Weighted clusters for the spin-1/2 Heisenberg model on the square lattice with third-neighbour bonds, J = (1, 1)

Spins 1/2 sit on the infinite square lattice with third-neighbour bonds. Its 2D cell has one site (A), and A(1,0) is A shifted by (1,0) cells. Each cell's four bonds form two symmetry classes:
class 1, J₁ = 1: A–A(1,0), A–A(0,1) (first neighbours, making a connected net)
class 2, J₂ = 1: A–A(2,0), A–A(0,2) (third neighbours, making separate nets)
H = Σ J Sᵢ·Sⱼ counts each bond once, with ħ = 1. Bound the ground-state energy per site, e.

Bounds are rounded outwards (lower ones down, upper ones up), and a tiny safety margin can shift even round values. Unless stated otherwise, gaps and percentages come from the printed numbers.

Let c₁, c₂ be the means of ⟨S·S⟩ over each class. Then e = 2c₁ + 2c₂. Adding angular momenta shows 4c₂ ≥ −3/2 on a four-arm star (A, A(2,0), A(−2,0), A(0,2), A(0,−2)) and 2c₁ + c₂ ≥ −3/4 on a triangle (A, A(1,0), A(−1,0)). Multiplying by 0.25 and 1 and summing gives e ≥ −1.1250.

Any state bounds e from above. These repeat a unit along the given cell vectors, perhaps with commuting or disjoint gates on top, so that interval arithmetic can evaluate them on the infinite lattice.
optimized unit | repeated by | e ≤
seven unentangled spins | (3,−4) (1,1) | −0.5617
seven spins with 28 commuting gates exp(−iθSᶻSᶻ), one a bond, in local axes | (3,−4) (1,1) | −0.6996
one 16-site cluster | (4,0) (0,4) | −0.6476
one 16-site cluster joined by four 4-site gates | (4,0) (0,4) | −0.6752

For Anderson's cluster bound, spread one cell's total couplings, 2 for c₁ and 2 for c₂, over the matching terms in a cluster, to make an operator W. Averaged over its symmetry copies, ⟨W⟩ = e in the ground state, so e ≥ λ for its lowest eigenvalue λ. The weights can be tuned, and other terms added with weights that cancel over equivalent places, since neither changes that average. These are six of 50 clusters tried with tuned weights, each the best trade-off of bound and simplicity in its size range, except III, picked as a weaker contrast:
I, a triangle with two of its 16 neighbours: A, A(1,0), A(−1,0), A(2,0), A(−2,0)
II, a triangle with four of its 16 neighbours: A, A(1,0), A(−1,0), A(2,0), A(−2,0), A(0,2), A(0,−2)
III, a class-2 square with four of its 20 neighbours: A, A(2,0), A(2,2), A(0,2), A(1,0), A(0,1), A(2,1), A(1,2)
IV, A with its eight neighbours: A, A(1,0), A(−1,0), A(0,1), A(0,−1), A(2,0), A(−2,0), A(0,2), A(0,−2)
V, A with its eight neighbours and four further sites: A, A(1,0), A(−1,0), A(0,1), A(0,−1), A(2,0), A(−2,0), A(0,2), A(0,−2), A(2,2), A(2,−2), A(−2,2), A(−2,−2)
VI, a class-1 bond with its twelve neighbours and two further sites: A, A(1,0), A(−1,0), A(2,0), A(−2,0), A(3,0), A(−3,0), A(4,0), A(0,1), A(0,−1), A(1,1), A(1,−1), A(0,2), A(0,−2), A(1,2), A(1,−2)

The table has certified lower bounds on e, with the number of free weights in brackets. The gap is from a row's best bound to the best trial state's energy, relative to that energy's magnitude, 0.6996.
cluster | sites | bonds by class | equal weights | tuned weights | added pair terms | added four-site terms | gap | seconds
I | 5 | 4+3 | −1.2360 | −1.0764 (2) | none free | none free | 54% | <0.1
II | 7 | 4+5 | −1.1900 | −0.9508 (3) | −0.9063 (4) | −0.9039 (6) | 29% | <0.1
III | 8 | 8+6 | −1.2424 | −1.0646 (1) | none free | none free | 52% | 0.2
IV | 9 | 8+6 | −1.0727 | −0.8478 (2) | none free | none free | 21% | 0.2
V | 13 | 8+14 | −1.0923 | −0.8471 (3) | −0.8392 (6) | −0.8280 (30) | 18% | 5
VI | 16 | 19+12 | −1.1245 | −0.8374 (11) | −0.8337 (28) | not run | 19% | 24
On V, tuned weights close 62% of the gap from −1.0923, added pair terms 2.0% and added four-site terms 2.9%. The 7 sites of II beat the 8 of III by 0.1607.

Number the sites of VI from 1 to 16. Each row's terms share its weight evenly.
for | terms | equal weight | mean in a ground state of that W | tuned weight
c₁ | 1–2 | 2/19 | −0.126 | 0.366
c₁ | 1–3, 2–4 | 4/19 | −0.073 | 0.531
c₁ | 1–9, 1–10, 2–11, 2–12 | 8/19 | −0.007 | 0.584
c₁ | 3–5, 4–6 | 4/19 | 0.035 | 0.18
c₁ | 5–7, 6–8 | 4/19 | −0.067 | 0.013
c₁ | 9–11, 10–12 | 4/19 | −0.350 | 0
c₁ | 9–13, 10–14, 11–15, 12–16 | 8/19 | −0.182 | 0.324
c₁ | 13–15, 14–16 | 4/19 | −0.556 | 0.002
c₂ | 1–4, 2–3 | 1/3 | −0.175 | 0.533
c₂ | 1–5, 2–6 | 1/3 | −0.537 | 0.476
c₂ | 1–13, 1–14, 2–15, 2–16 | 2/3 | −0.248 | 0.964
c₂ | 3–7, 4–8 | 1/3 | −0.690 | 0.02
c₂ | 9–10, 11–12 | 1/3 | −0.559 | 0.007
Equal weights let c₁ be −0.556 on 13–15 but 0.035 on the equivalent 3–5. Tuning gives these two terms the weights 0.0010 and 0.090, and both means become −0.099 in a mixture of the tuned W's lowest states. For total Sᶻ = 0, 1, 2, 3, 4, W's lowest levels are −0.8375, −0.8375, −0.8373, −0.8345, −0.8280, and no other sector goes below the least of them. With these rounded weights, interval Cholesky factorization proves W ≥ −0.8376, so e ≥ −0.8376. The table's −0.8374 comes from a separate certificate, with the weights tuned to seven decimals.

That optimum still tells apart operators that the lattice makes equivalent. Added terms equalize the sets (a), (b) and (c) in turn, each the best of up to four tried, using nine of the 17 further free weights.
set | added terms | mean just before its turn | weight
(a) | S·S on 1–15, 1–16, 2–13, 2–14 | 0.068 | −0.044
(a) | S·S on 3–11, 3–12, 4–9, 4–10 | 0.075 | 0.06
(a) | S·S on 3–13, 3–14, 4–15, 4–16 | 0.047 | −0.075
(a) | S·S on 5–9, 5–10, 6–11, 6–12 | 0.073 | 0.06
(a) | S·S on 9–12, 10–11 | 0.091 | −0.001
(b) | S·S on 1–6, 2–5 | 0.170 | 0.008
(b) | S·S on 1–7, 2–8 | 0.158 | −0.129
(b) | S·S on 3–4 | 0.183 | 0.094
(b) | S·S on 9–14, 10–13, 11–16, 12–15 | 0.172 | 0.027
(c) | S·S on 1–8, 2–7 | 0.114 | −0.1
(c) | S·S on 3–6, 4–5 | 0.135 | 0.059
(c) | S·S on 13–14, 15–16 | 0.136 | 0.041
The 13 earlier weights are now 0.413, 0.509, 0.644, 0.143, 0.002, −0.001, 0.279, 0.011, 0.557, 0.483, 0.938, 0.011, 0.011. With this rounding, W ≥ −0.8346, so e ≥ −0.8346, a gain of 0.003. With unrounded weights, the three steps bring 36%, 33% and 31% of the gain. The table's −0.8337 comes from a separate certificate, with all 28 free weights tuned to seven decimals.

The best lower bound is the table's entry for V with added four-site terms, whose certificate isn't printed. So −0.8280 ≤ e ≤ −0.6996, which is 0.1379 to 0.2663 below the unentangled state's −0.5617. Diagonalizing 18 sites with periods (3,3) (3,−3) gives an uncertified −0.7317.
uncertified mean | optimum of cluster V | best trial state | difference × coefficient in e
c₁ | −0.1057 | −0.0708 | 0.0698
c₂ | −0.3083 | −0.2790 | 0.0586
The last column adds up to 0.1284, which is cluster V's gap.

Retuning cluster V, without added terms, at other values of J₂ gives these bounds, beside its uncertified means:
J₂ | e ≥ | c₁ | c₂
0.25 | −0.6251 | −0.35 | 0.15
0.5 | −0.6169 | −0.26 | −0.10
0.75 | −0.7040 | −0.17 | −0.25
1.25 | −1.0109 | −0.08 | −0.34
1.5 | −1.1830 | −0.07 | −0.35
2 | −1.5385 | −0.05 | −0.36
Used as a trial state at another J₂, the original ground state has energy e + (2c₂)(J₂ − 1), which can't be below that row's bound. Since e ≤ −0.6996, J₂ = 2 gives c₂ ≥ (−1.5385 + 0.6996)/2 ≥ −0.420 and J₂ = 0.5 gives c₂ ≤ (−0.6169 + 0.6996)/(−1) ≤ −0.082.